Stretching zero-point energy of SI₂

Consider the 2 bonds of SI₂, leaving out all other motion: 1 and 2 are S–I (2.409 Å, a = 1.48 Å⁻¹). With Δrᵢ a bond's extension and aᵢ its Morse parameter, let xᵢ = aᵢΔrᵢ ∈ ℝ, pᵢ = −i∂/∂xᵢ and yᵢ = 1 − exp(−xᵢ). Wilson's kinetic matrix and B3LYP/def2-TZVPP force constants, rounded and without couplings under 0.4%, give symmetric matrices g and f. In cm⁻¹, H = p·gp + y·fy, with

p·gp = 1.45(p₁² + p₂²) − 0.68p₁p₂,
y·fy = 20000(y₁² + y₂²) + 6000y₁y₂.

Bound its lowest eigenvalue E. All claims are about this model, not about experiment.

Bounds, including any figure marked "at least" or "at most", are rounded outwards (lower ones down, upper ones up); within lower bounds, ε (even if exact) and d·η/2 are rounded up, and the bonds' energies down. The percentages below come from the printed numbers.

Uncoupled, each bond would be a Morse oscillator with energy √(gᵢᵢfᵢᵢ) − gᵢᵢ/4, in all 2·169.931 = 339.862. Since |2gᵢⱼpᵢpⱼ| ≤ ε(gᵢᵢpᵢ² + gⱼⱼpⱼ²) for ε = |gᵢⱼ|/√(gᵢᵢgⱼⱼ), and likewise for f, paying for the cross terms leaves the shares (0.765, 0.765) of the gᵢᵢ and (0.849, 0.849) of the fᵢᵢ. So E ≥ 2·136.96 = 273.92, and with one quantum in bond 1 the next level is at least 546.18.

Completing a square with any vector field F(x) gives p·gp ≥ div F − F·g⁻¹F. Take F = N(y − η) for a matrix N with diagonal d, so that div F = Σdᵢ(1 − yᵢ), and put η = f⁻¹d/2. What remains is a quadratic form, and

E ≥ tr N − d·η/2 whenever f − Nᵀg⁻¹N ⪰ 0.

For N = diag(159.7, 159.7) that matrix has the pivots 1390, 46.3, and E ≥ 319.4 − 0.56. The choice N = √(gf) makes the matrix vanish. Its trace is half the sum of the harmonic frequencies 319.6, 348.9, which before their rounding is at least 334.223. It has d = (167.11, 167.11) and η = (0.00363, 0.00363), whose unrounded values give d·η/2 ≤ 0.608. A rounded version that passes the test exactly is N = [167.11, −7.33; −7.33, 167.11], which gives 333.612.

From above, take the product of exp(−bᵢ(1 − mᵢ)xᵢ + bᵢyᵢ), with b = (117.4, 117.4) and means ⟨y⟩ = m = (0.0037, 0.0037). Its energy is 169.60 (kinetic) + 169.73 (variances) + 0.63 (m·fm). Ritz's method multiplies it by polynomials in y. Each distance below is to the best opposite bound, 333.626762 or 333.626788, relative to the anharmonic correction 0.608.

method | bound | distance | time
N diagonal | ≥ 318.84 | 2430% | 20 ms
N full (4 entries) | ≥ 333.615 | 1.9% | 3 ms
degree 0 (1 function) | ≤ 340.0 | 1050% | 10 ms
degree 2 (6 functions) | ≤ 333.77 | 24% | 10 ms
degree 4 (15 functions) | ≤ 333.6303 | 0.58% | 10 ms
degree 6 (28 functions) | ≤ 333.62688 | 0.019% | 10 ms
degree 8 (45 functions) | ≤ 333.626788 | 0.0043% | 10 ms

Temple's inequality, with the variance 0.005385 at degree 8 and the next level's bound 546.18, gives E ≥ 333.626762. That beats the full N. So 333.626762 ≤ E ≤ 333.626788 for SI₂, and the uncoupled value is too high by at least 6.2.

Relative to the diagonal, bonds 1 and 2 are coupled by −0.234 in g and 0.150 in f, and their y's have correlation −0.192 in the Ritz state. Ignoring it costs at most 15 from below (N diagonal) and at most 6.4 from above (a product).

Gaps and ratios use the printed bounds unless stated. Intermediate decimals and uncertified values are each rounded from full precision. The final lower bound is from Temple's inequality. The rounded N that is printed proves less.